The 0–0 Franck–Condon factor for ³¹P³²S⁻ → ³¹P³²S

In the photodetachment of ³¹P³²S⁻, each electronic state has a vibrational Hamiltonian H = −B d²/dρ² + V on ρ = r/rₑ > 0, where r is the bond length and z = 1 − 1/ρ. In cm⁻¹, for the reduced mass 15.733 u, without rotation or electron spin:

³¹P³²S⁻ (³Σ⁻): rₑ = 2.017 Å, B = 0.2634, V = 342400z² − 406000z³ − 264000z⁴ − 453000z⁵ + 12000000z⁶, fitted to CCSD(T)/def2-TZVPPD energies from 1.80 to 2.35 Å.
³¹P³²S (²Π): rₑ = 1.912 Å, B = 0.2931, V = 462500z² − 547000z³ − 892000z⁴ − 691000z⁵ + 33000000z⁶, fitted to CCSD(T)/def2-TZVPP energies from 1.71 to 2.19 Å.

Outside those ranges each V is only made to keep a single well. These rounded numbers define the problem. Use energy bounds to enclose q, the squared overlap in r of the two exact ground states. All claims are about this model, not about experiment.

Bounds, including any figure marked "at least", are rounded outwards (lower ones down, upper ones up), with Eckart's ε − L and α rounded up, and β − L down. Percentages, ratios and ⟨V⟩ (as ε less the kinetic energy) come from the printed numbers, but ε − L for several functions does not.

If a trial state has energy ε, and L ≤ E₀ and ε < β ≤ E₁, then Eckart's inequality limits its angle α from the ground state: sin²α ≤ (ε − L)/(β − L), in radians. A better L is Temple's, ε − σ²/(β − ε), where σ² is the energy variance. Kratzer's potential D(z − η)² supplies a first L, and β, through its levels D(1 − η)²(1 − g/n²), with g = D/B and n = v + ½ + √(g + ¼).

For ³¹P³²S⁻, V ≥ 263100z² (g = 998860) gives L = 263.1, and V ≥ 264000(z − 0.0007)² − 1 gives β = 787.2. The state ρ^1138.9 exp(−1137ρ) has kinetic energy 0.2634·1137²/2276.8 = 149.559 and ⟨V⟩ ≈ 150.120, so ε ≤ 299.679. Then sin²α ≤ 36.6/524.1, and α ≤ 0.268. Its energy variance is 84.50, so Temple's bound is L = 299.505, which gives sin²α ≤ 0.174/487.6 and α ≤ 0.0189. On a grid, uncertified, α = 0.0052.

For ³¹P³²S, V ≥ 364500z² (g = 1243600) gives L = 326.7, and V ≥ 367000(z − 0.0008)² − 2 gives β = 978.4. The state ρ^1252.9 exp(−1251ρ) has kinetic energy 0.2931·1251²/2504.8 = 183.129 and ⟨V⟩ ≈ 184.109, so ε ≤ 367.238. Then sin²α ≤ 40.6/651.7, and α ≤ 0.253. Its energy variance is 115.1, so Temple's bound is L = 367.048, which gives sin²α ≤ 0.190/611.3 and α ≤ 0.0177. On a grid, uncertified, α = 0.0049.

In r the trial states decay as exp(−563.70848r) and exp(−654.28870r), and peak at 2.0204 and 1.9149 Å. With I(n, k) = Γ(n)/kⁿ their overlap is

I(2392.8, 1217.99718)/√(I(2278.8, 1127.41696)·I(2506.8, 1308.5774)) ≈ 0.42367 ≈ cos 1.13330.

Angles between states obey the triangle inequality, so with Temple's bounds the exact states are 1.13330 ± 0.0366 apart, and 0.152 ≤ q ≤ 0.209. The table's later rows mix in neighbouring powers of ρ, equally on both sides, and θ is the angle between the two trial states.

functions | L from | ε − L of ³¹P³²S⁻ | α of ³¹P³²S⁻ | ε − L of ³¹P³²S | α of ³¹P³²S | θ | q | width/0.179897 | time
1 | Kratzer | 36.6 | 0.268 | 40.6 | 0.253 | 1.1333 | [0.00, 0.67] | 372% | –
1 | Temple | 0.174 | 0.0189 | 0.190 | 0.0177 | 1.13330 | [0.152, 0.209] | 32% | 6 ms
3 | Temple | 0.174 | 0.0189 | 0.188 | 0.0176 | 1.13340 | [0.152, 0.209] | 32% | 9 ms
5 | Temple | 6.91×10⁻⁵ | 0.000377 | 5.54×10⁻⁵ | 0.000302 | 1.1328047 | [0.1793, 0.1805] | 0.67% | 10 ms
7 | Temple | 1.38×10⁻⁶ | 5.33×10⁻⁵ | 3.07×10⁻⁶ | 7.09×10⁻⁵ | 1.1327935 | [0.17979, 0.17999] | 0.11% | 20 ms
9 | Temple | 2.19×10⁻⁸ | 6.71×10⁻⁶ | 7.82×10⁻⁹ | 3.58×10⁻⁶ | 1.13279260 | [0.179880, 0.179897] | 0.0094% | 30 ms

Three functions gain almost nothing over one. From 1 to 9 functions the sum of Temple's two gaps shrinks 1.2×10⁷-fold, but that of the angles, which go as their square roots, only 3600-fold. In the last row ³¹P³²S⁻ contributes 65% of the total. Harmonic states exp(−a(r − rₑ)²/2), with a₁ = 280.251 and a₂ = 343.615 Å⁻² and centres 0.105 Å apart, would give q = [2√(a₁a₂)/(a₁ + a₂)]·exp(−0.105²a₁a₂/(a₁ + a₂)) ≈ 0.18141, too high by at least 0.0015. In the Franck–Condon approximation, at least 82.0% of the transitions leave ³¹P³²S vibrationally excited. The nine functions put the zero-point energies in [299.63189, 299.63190] and [367.18466, 367.18467], so it changes by an amount in [67.55276, 67.55278] cm⁻¹.

Gaps and ratios use the printed bounds unless stated. Intermediate decimals and uncertified values are each rounded from full precision.